Weighted clusters for a compass-type model on the J₁–J₂ kagome lattice, K = (−1, −0.3)

Spins 1/2 with Pauli matrices σ = (X, Y, Z) sit on the infinite J₁–J₂ kagome lattice. Its 2D cell has three sites (A1 to A3), and A2(−1,1) is A2 shifted by (−1,1) cells. Each cell's twelve bonds form two symmetry classes:
class 1, K₁ = −1: x-bonds A1–A2, A1–A2(−1,1), A1–A3, A1–A3(0,1), A2–A3, A2–A3(1,0) (first neighbours, making a connected net)
class 2, K₂ = −0.3: y-bonds A1–A2(−1,0), A1–A2(0,1), A1–A3(1,0), A1–A3(−1,1), A2–A3(0,1), A2–A3(1,−1) (second neighbours, making separate nets)
H = Σ K σᵞᵢσᵞⱼ counts each bond once. Here γ is the bond's own axis. Bound the ground-state energy per site, e.

Bounds are rounded outwards (lower ones down, upper ones up). Gaps and percentages come from the printed numbers.

Let k₁, k₂ be the means of ⟨σᵞσᵞ⟩ over each class. Then e = −2k₁ − 0.6 k₂. A site's half of its bonds splits by axis into anticommuting sums, with norms (2, 0.6) at A1. Their squares add, so e ≥ −√(2² + 0.6²) ≥ −2.0881.

Any state bounds e from above. These repeat a unit along the given cell vectors, perhaps with commuting or disjoint gates on top, so that interval arithmetic can evaluate them on the infinite lattice.
optimized unit | repeated by | e ≤
three unentangled spins | (1,0) (0,1) | −2 + 10⁻⁶
three spins with 12 commuting gates exp(−iθSᶻSᶻ), one a bond, in local axes | (1,0) (0,1) | −2.0116
one 15-site cluster | (2,−3) (1,1) | −2.0061
one 15-site cluster joined by three 4-site gates | (2,−3) (1,1) | −2.0077

For Anderson's cluster bound, spread one cell's total couplings, −6 for k₁ and −1.8 for k₂, over the matching terms in a cluster, to make an operator W. Averaged over its symmetry copies, ⟨W⟩ = 3e in the ground state, so e ≥ λ/3 for its lowest eigenvalue λ. The weights can be tuned, and other terms added with weights that cancel over equivalent places, since neither changes that average. These are six of 50 clusters tried with tuned weights, each the best trade-off of bound and simplicity in its size range, except IV, picked as a weaker contrast:
I, a class-1 triangle with two of its twelve neighbours: A1, A2, A3, A1(0,−1), A3(0,1)
II, a class-2 triangle with three of its 15 neighbours: A1, A2(−1,0), A3(−1,1), A3, A1(−1,0), A2(−1,1)
III, A1 with its eight neighbours: A1, A2, A3, A3(0,1), A2(−1,1), A2(−1,0), A2(0,1), A3(1,0), A3(−1,1)
IV, a class-2 triangle with six of its 15 neighbours: A1, A2(−1,0), A3(−1,1), A2, A1(0,−1), A3(−1,0), A3(0,1), A1(−1,1), A2(−2,1)
V, A1 with its eight neighbours and two further sites: A1, A2, A3, A3(0,1), A2(−1,1), A1(1,0), A1(−1,0), A2(−1,0), A2(0,1), A3(1,0), A3(−1,1)
VI, a class-1 bond with nine of its eleven neighbours and one further site: A1, A2, A3, A1(1,0), A2(0,1), A3(1,1), A3(1,0), A3(0,1), A1(0,−1), A2(−1,0), A3(1,−1), A3(−1,1)

The table has certified lower bounds on e, with the number of free weights in brackets. The gap is from a row's best bound to the best trial state's energy, relative to that energy's magnitude, 2.0116.
cluster | sites | bonds by class | equal weights | tuned weights | added pair terms | added four-site terms | gap | seconds
I | 5 | 5+2 | −2.0760 | −2.0291 (2) | −2.0291 (6) | none free | 0.87% | 0.1
II | 6 | 6+6 | −2.0246 | none free | none free | none free | 0.65% | 0.2
III | 9 | 10+8 | −2.0329 | −2.0152 (4) | −2.0128 (15) | not run | 0.060% | 0.6
IV | 9 | 6+9 | −2.0278 | −2.0254 (2) | −2.0216 (6) | −2.0210 (33) | 0.47% | 2
V | 11 | 14+12 | −2.0217 | −2.0142 (6) | −2.0128 (27) | not run | 0.060% | 3
VI | 12 | 13+12 | −2.0287 | −2.0134 (12) | −2.0128 (72) | not run | 0.060% | 44
On III, tuned weights close 83% of the gap from −2.0329 and added pair terms 11%.

Number the sites of III from 1 to 9. Each row's terms share its weight evenly.
for | terms | equal weight | mean in a ground state of that W | tuned weight
k₁ | 1–2, 1–3, 1–4, 1–5 | −2.4 | 0.983 | −9.2
k₁ | 2–3, 4–5 | −1.2 | 0.996 | 4
k₁ | 2–8, 3–6, 4–7, 5–9 | −2.4 | 0.974 | −0.8
k₂ | 1–6, 1–7, 1–8, 1–9 | −0.9 | 0.096 | −1.7
k₂ | 2–4, 3–5 | −0.45 | 0.064 | −0.1
k₂ | 6–9, 7–8 | −0.45 | 0.203 | 0
Equal weights let k₂ be 0.064 on 2–4 but 0.203 on the equivalent 6–9. Tuning gives these two terms the weights −0.050 and 0, and both means become 0.059 in a mixture of the tuned W's lowest states. With these rounded weights, interval Cholesky factorization proves W ≥ −6.0462, so e ≥ −2.0154. The table's −2.0152 comes from a separate certificate, with the weights tuned to seven decimals.

That optimum still tells apart operators that the lattice makes equivalent. Added terms equalize the set below, the best of up to four tried, using two of the eleven further free weights.
added terms | mean beforehand | weight
X₁X₆, X₁X₇, X₁X₈, X₁X₉ | 0.987 | −4.06
X₂X₄, X₃X₅ | 1.000 | 2.79
X₆X₉, X₇X₈ | 0.987 | 1.27
The six earlier weights are now −6.79, 0.13, 0.66, −1.44, −0.25, −0.11. With this rounding, W ≥ −6.0383, so e ≥ −2.0128, a gain of 0.0026.

So −2.0128 ≤ e ≤ −2.0116. Diagonalizing 12 sites with periods (2,0) (0,2) gives an uncertified −2.0118.

Retuning cluster V, without added terms, at other values of K₂ gives these bounds, beside its uncertified means:
K₂ | e ≥ | k₁ | k₂
−0.9 | −2.2246 | 0.77 | 0.38
−0.7 | −2.1099 | 0.91 | 0.21
−0.5 | −2.0466 | 0.97 | 0.11
−0.1 | −2.0014 | 1.00 | 0.01
0.1 | −2.0014 | 1.00 | −0.01
0.5 | −2.0372 | 0.98 | −0.08
Used as a trial state at another K₂, the original ground state has energy e + (2k₂)(K₂ + 0.3), which can't be below that row's bound. Since e ≤ −2.0116, K₂ = −0.1 gives k₂ ≥ (−2.0014 + 2.0116)/0.4 ≥ 0.025 and K₂ = −0.5 gives k₂ ≤ (−2.0466 + 2.0116)/(−0.4) ≤ 0.088.